Which of these steps are valid? Checking proposed lower bounds for the ⁴S° energy of Ar¹³⁺

In Ar¹³⁺, N = 5 electrons move around a fixed nucleus of charge Z = 18. In atomic units their nonrelativistic Hamiltonian is H = Σ h_i + Σ 1/r_ij, with h = −½∇² − Z/r and the second sum over the 10 pairs. We bound E, the lowest energy with total spin S = 3/2, orbital angular momentum L = 0 and odd parity, in the continuum and not just in a basis set. H conserves those and the z components of S and L, so we fix them all. States and levels of H always mean those of this sector. Working is shown rounded, but the final bounds have been verified in interval arithmetic from the exact integrals. Bounds on E are rounded outwards, and other bounds may be too. Some working uses unrounded values, so its last digits may not match, and a number printed as zero may only be small.

Shells and pairs
The levels of h are −Z²/2n², which is −162 for the K shell (1s) and −40.5 for the L shell (2s and 2p). Call everything orthogonal to them external, or X. There h ≥ −Z²/18 = −18.00. The lowest occupation of the shells is K²L³, with a one-electron energy of −(11/8)Z² = −445.5. Its only ⁴S° term comes from the configuration 1s² 2p³. Call it Φ. Here are the hydrogenic pair states, with the mean number of pairs that Φ has in each.
pair | number | ⟨r₁₂⟩ | ⟨1/r₁₂⟩
1s² ¹S | 1 | 0.1215 | 11.25
1s2s ¹S | 0 | 0.3428 | 4.173
1s2s ³S | 0 | 0.3479 | 3.383
1s2p ¹P° | 3/2 | 0.2838 | 4.678
1s2p ³P° | 9/2 | 0.2990 | 4.063
2s² ¹S | 0 | 0.4703 | 2.707
2s2p ¹P° | 0 | 0.3737 | 3.445
2s2p ³P° | 0 | 0.4948 | 2.391
2p² ¹S | 0 | 0.3796 | 3.902
2p² ³P | 3 | 0.4010 | 2.953
2p² ¹D | 0 | 0.3924 | 3.333
The pairs 2s² ¹S and 2p² ¹S have the same symmetry. The element between them is 0.1049 for r₁₂.

The upper bound
Summed over the pairs, the repulsion is 11.25 + (3/2)·4.678 + (9/2)·4.063 + 3·2.953 = 45.41, so the hydrogenic state has the energy −400.09. With Z − q in place of Z in its orbitals, it has −(11/8)(Z² − q²) + 2.523(Z − q). That is least at q = 0.917, and gives E ≤ −401.24. Hydrogenic orbitals with the separate charges 17.6 for 1s and 15.7 for 2p give E ≤ −402.24.

A valid lower bound to start from
Bazley's inequality says that 1/r₁₂ ≥ Π(Π r₁₂ Π)⁻¹Π for any projector Π on pair states. For each pair we may choose Π according to where the other electrons are, since that commutes with everything that acts on the pair. Take Π to project on the KK, KL or LL pair states, whichever makes the number of K electrons 2. The resulting Hamiltonian conserves the occupation of the shells. With two K electrons, each pair within the K and L shells keeps a repulsion of 1/⟨r₁₂⟩. The exception is 2s² ¹S with 2p² ¹S, whose 2 × 2 matrix has to be inverted. That gives them 2.266 and 2.808, with −0.6261 between them. All other pairs keep nothing.

Φ keeps a repulsion of 8.229 + (3/2)·3.524 + (9/2)·3.345 + 3·2.494 = 36.05, which gives an energy of −409.45. Each other occupation that occurs in the sector has a floor under its energy.
occupation | one-electron energy ≥ | lowest term | repulsion kept | floor
K²L²X | −423.00 | 1s² 2s 2p ³P° | 22.80 | −400.20
K²LX² | −400.50 | 1s² 2s ²S | 14.00 | −386.50
Of the remaining occupations that symmetry doesn't rule out, K²X³ has the lowest floor, −369.77.
So −409.46 ≤ E ≤ −402.24. Here, as exercises, are some proposals for other steps that a proof might take. We set them knowing the answers, and any of them may be wrong on purpose. An operator inequality has to hold in every state, so one test function can refute it, but only an argument can confirm it.

Proposal 1
Keep part of the repulsion in all the other pair states too. With ψ = 1s² ¹S, V = 1/r₁₂ and Q = 1 − |ψ⟩⟨ψ|, use V ≥ 8.23|ψ⟩⟨ψ| + 0.6QVQ.
Check: Bazley's loss Δ = 11.25 − 1/0.1215 = 3.02 is a Schur complement: it is what the coupling QVψ costs when all of QVQ is there to resist it. With only 0.4 of QVQ left, the cost is Δ/0.4 = 7.55, and it is reached by f = [1 + c(r₁₂ − ⟨r₁₂⟩)]ψ with c = 1/(0.4⟨r₁₂⟩) = 20.6. So ψ can keep up to 3.696, and the step is false.

Proposal 2
Let the pair state ψ = 1s2p ¹P° keep more, at the price of an attraction in every other pair state: 1/r₁₂ ≥ 4.38|ψ⟩⟨ψ| − κ(1 − |ψ⟩⟨ψ|), with κ = 10.
Check: This gives up 4.678 − 4.38 = 0.298 in ψ. Test it on f = [1 + c(r₁₂ − ⟨r₁₂⟩)]ψ, which keeps the electrons further apart and has ⟨ψ|f⟩ = 1. With u = ⟨r₁₂⟩⟨1/r₁₂⟩ − 1 = 0.327, its repulsion is ⟨1/r₁₂⟩ − 2cu + c²u⟨r₁₂⟩, and its weight outside ψ is c² times the variance of r₁₂, which is 0.0179. At the worst c, 1.20, we find that ψ must give up at least 0.327²/(0.327·0.284 + 10·0.0179) = 0.395. So the step is false. For a sufficient condition, the Schur complement shows that it is enough to give up 1/(1/Δ + κ/σ²), where Δ = ⟨1/r₁₂⟩ − 1/⟨r₁₂⟩ = 1.15 and σ² = 14.3 is the variance of 1/r₁₂. That comes to 0.639, so the step becomes valid with 4.03 in place of 4.38.

Proposal 3
Use the screened 2p orbitals of charge 15.7, with projector p, in place of the hydrogenic ones. For l = 1, bound the one-electron operator by h ≥ −43.61p − 22(1 − p).
Check: In the screened orbital itself ⟨h⟩ = −39.84, so no harm shows there. But h couples it to other orbitals. Its squared overlap with the true 2p is [4·15.7·18/33.7²]⁵ = 0.9769. In the true orbital the left side is −40.50, and the right side is −43.61·0.9769 − 22·0.0231 = −43.11. To find a valid coefficient, note that h + 22 has one negative level with l = 1, and that the next level of h is −18.00. So the mean of its inverse in the screened orbital is at most G = −0.9769/18.50 + 0.0231/4.00 = −0.04704. Since that is negative, h + 22 ≥ p/G. Any coefficient of p up to −22 + 1/G = −43.26 is therefore valid, and so is the step.

Proposal 4
Turn a pair term into a one-electron term. If there are n 2p electrons, the number of pairs among them is at least 2.5n − 4.5.
Check: There are n(n − 1)/2 pairs. In Φ that is 3, against 3. Completing the square for any real n would need the constant 3²/2 = 4.5. But n is a whole number, and 2.5n − n(n − 1)/2 is then at most 4.5, which it reaches at n = 3. So the step is valid.

Proposal 5
The same floors, taken over all terms, show that the ground-state energy of Ar¹⁴⁺ is at least −383.11. Another electron only adds repulsion, so E is at least that too.
Check: It adds attraction as well. Our trial state has −402.24, which is lower, so the step is false. For ground states the inequality runs the other way, since the new electron can go to infinity.

Proposal 6
Raise the floor under external p electrons. Count the p orbitals χ with radial part r² exp(−4.2r) along with the K and L shells. Then every p orbital orthogonal to all of these has ⟨h⟩ ≥ −11.8.
Check: Made orthogonal to 2p, χ has the weight 0.902 in 3p, at −18.0, and 0.096 in 4p, at −10.1. The combination of those two that is orthogonal to χ has ⟨h⟩ = −(0.096·18.0 + 0.902·10.1)/0.998 = −10.9. In the other direction, an orbital orthogonal to χ has a weight of at most 1 − 0.902 in 3p, and the rest is at −10.1 or above. So ⟨h⟩ ≥ −10.9 is valid, and so is the step.

Proposal 7
Give both ψ = 2p² ³P and the excited pair ψ′ = 2p3p ³P some repulsion, with 1/r₁₂ ≥ 2.37|ψ⟩⟨ψ| + 0.93|ψ′⟩⟨ψ′|.
Check: The mean distances are 0.4010 and 0.7482, whose inverses are 2.49 and 1.34, so each term would be valid alone. But the two states have the same symmetry, and r₁₂ has an element of size 0.108 between them. The sum is valid exactly if the 2 × 2 matrix of r₁₂ is at most diag(1/2.37, 1/0.93). The diagonal margins are 0.0209 and 0.327, and their geometric mean, 0.0827, has to be at least that element. So the step is false. The second coefficient would have to come down to 1/(0.7482 + 0.108²/0.0209) = 0.767.

Proposal 8
Use Onsager's inequality, Σ 1/r_ij ≥ Σ (w∗σ)(r_i) − ½∫σ(w∗σ) − Nw(0)/2 for any charge σ, with w(r) = (1 − exp(−r²/0.066²))/r.
Check: This w is at most 1/r. The argument also needs the w-energy of the electrons minus σ to be nonnegative, so the Fourier transform of w must be nonnegative. That would make w largest at 0. But w(0) = 0, and two opposite unit charges a distance 0.066 apart have the energy w(0) − w(0.066) = −9.58. So the argument is false.